30 bosons on Haldane's sphere at 2l = 7 with Coulomb repulsion

N = 30 bosons share the 8 orbitals of one Landau level on a sphere, a finite shell with l = 7/2. That is one flux quantum below the value 2l = (1/3) N − 2 of the Read–Rezayi ν = 3 state. With n_m the number of pairs of angular momentum 2l − m (m even), and Haldane's pseudopotentials V_m as coefficients,
H = 1.0012 n₀ + 0.4028 n₂ + 0.3187 n₄ + 0.29 n₆.
These are the rounded values for 1/r (in units of e²/εℓ) in the n = 0 Landau level, with r the chord in magnetic lengths ℓ and radius √(7/2). There is no neutralizing background. Bound the ground-state energy E.

Bounds are rounded outwards (lower ones down, upper ones up), and the certificate's constant down. Gaps come from the printed numbers.

The 4 numbers n_m ≥ 0 sum to 435. Spread evenly over the pair states they give 272.48, the mean energy of all 1.0×10⁷ states. The occupations 8 0 0 0 16 0 0 6 of the L_z orbitals give E ≤ 235.31. An unrestricted condensate (50 ms) gives E ≤ 238.26. The best vector in 155,646 occupation states (19 s) gives E ≤ 229.57. Gaps to the best upper bound are given as shares of the 42.91 gained below that mean.

Minimizing ⟨H⟩ over mean n_m, under conditions that every state obeys, bounds E from below. The rank-k density multipole has the square G_k = 30 + 2 Σ R_k(m) n_m ≥ 0, where the 6j symbol in R_k(m) = 8(−1)^m{7/2 7/2 7−m; 7/2 7/2 k} makes it a polynomial in x = (7 − m)(8 − m)/31.5 − 1: R₁ = x, R₂ = (63 x² + 2 x − 21)/40.
With G₁ alone, the minimum 179.36 has n₀ = 90/13 and n₂ ≈ 428.08, where R₁ ≈ 0.778, −0.048 and G₁ = 0. Dually, with rounded multipliers, every V_m ≥ 0.4373 + 0.7250 R₁, and Σ R_k n_m ≥ −15, so E ≥ 435·0.4373 − 15·0.7250 ≥ 179.35.
With G₁ and G₂ alone, the minimum 224.99 has n₀ ≈ 99.36, n₂ ≈ 249.81 and n₆ = 515/6, where R₂ ≈ 0.467, −0.524, 0.810 and G₁ = G₂ = 0. Dually, again with rounded multipliers, every V_m ≥ 0.5406 + 0.4592 R₁ + 0.2215 R₂, so E ≥ 435·0.5406 − 15·0.6807 ≥ 224.95.
With G₁, …, G₃ alone, the minimum 226.37 has n₀ ≈ 102.78, n₂ ≈ 233.70, n₄ ≈ 26.65 and n₆ = 71.875, where R₃ ≈ 0.212, −0.013, 0.403, −0.619 and G₁ = G₂ = G₃ = 0.
Each row gives the bound, and the multipole that its minimum violates most, both from unrounded n_m.
conditions | E ≥ | gap | worst multipole | time
G_k, k ≤ 1 | 179.36 | 117% | G₂ = −412 | <1 ms
G_k, k ≤ 2 | 224.99 | 11% | G₃ = −41 | <1 ms
G_k, k ≤ 3 | 226.37 | 7.5% | all ≥ 0 | <1 ms
Onsager's choice, subtracting the potential's own multipole expansion, gives 220.11 (gap 22%).

A rounded certificate for the full linear program subtracts
0.214 G₁ + 0.116 G₂ + 0.034 G₃
from H, leaving the constant −10.92000 and pair energies ≥ 0.54511. So E ≥ 435·0.54511 − 10.92000 ≥ 226.20. The best trial state's excess of 3.37 over that sits, by unrounded values, in G₃ (52%), G₂ (38%) and G₁ (5%), with the other 5% in smaller terms. The unrounded certificate, which isn't printed, proves the stronger 226.37.

In all, 226.37 ≤ E ≤ 229.57, with the lower bound from the unrounded certificate.

The mean n_m at each optimum, and the structure factor from all the unrounded n_m (uncertified):
m | x | spread evenly | linear program | best trial
0 | 0.78 | 181.25 | 102.78 | 109.96
2 | −0.05 | 132.92 | 233.70 | 207.90
4 | −0.62 | 84.58 | 26.65 | 61.29
6 | −0.94 | 36.25 | 71.88 | 55.84
G_k/30 for k = 1, …, 7, linear program: 0, 0, 0, 9.40, 6.51, 2.26, 5.36.
Best trial: 0.03, 0.37, 1.72, 7.27, 5.92, 3.59, 4.99.

Adding ⟨H⟩ ≤ 229.57 and extremizing each quantity proves that every ground state has 102.77 ≤ ⟨n₀⟩ ≤ 110.71, 196.29 ≤ ⟨n₂⟩ ≤ 235.11, 172.09 ≤ ⟨G₄⟩ ≤ 286.88 and G₁ ≤ 15.0. As L(L + 1) = 15.75 G₁, its angular momentum is L ≤ 14, out of a possible 105.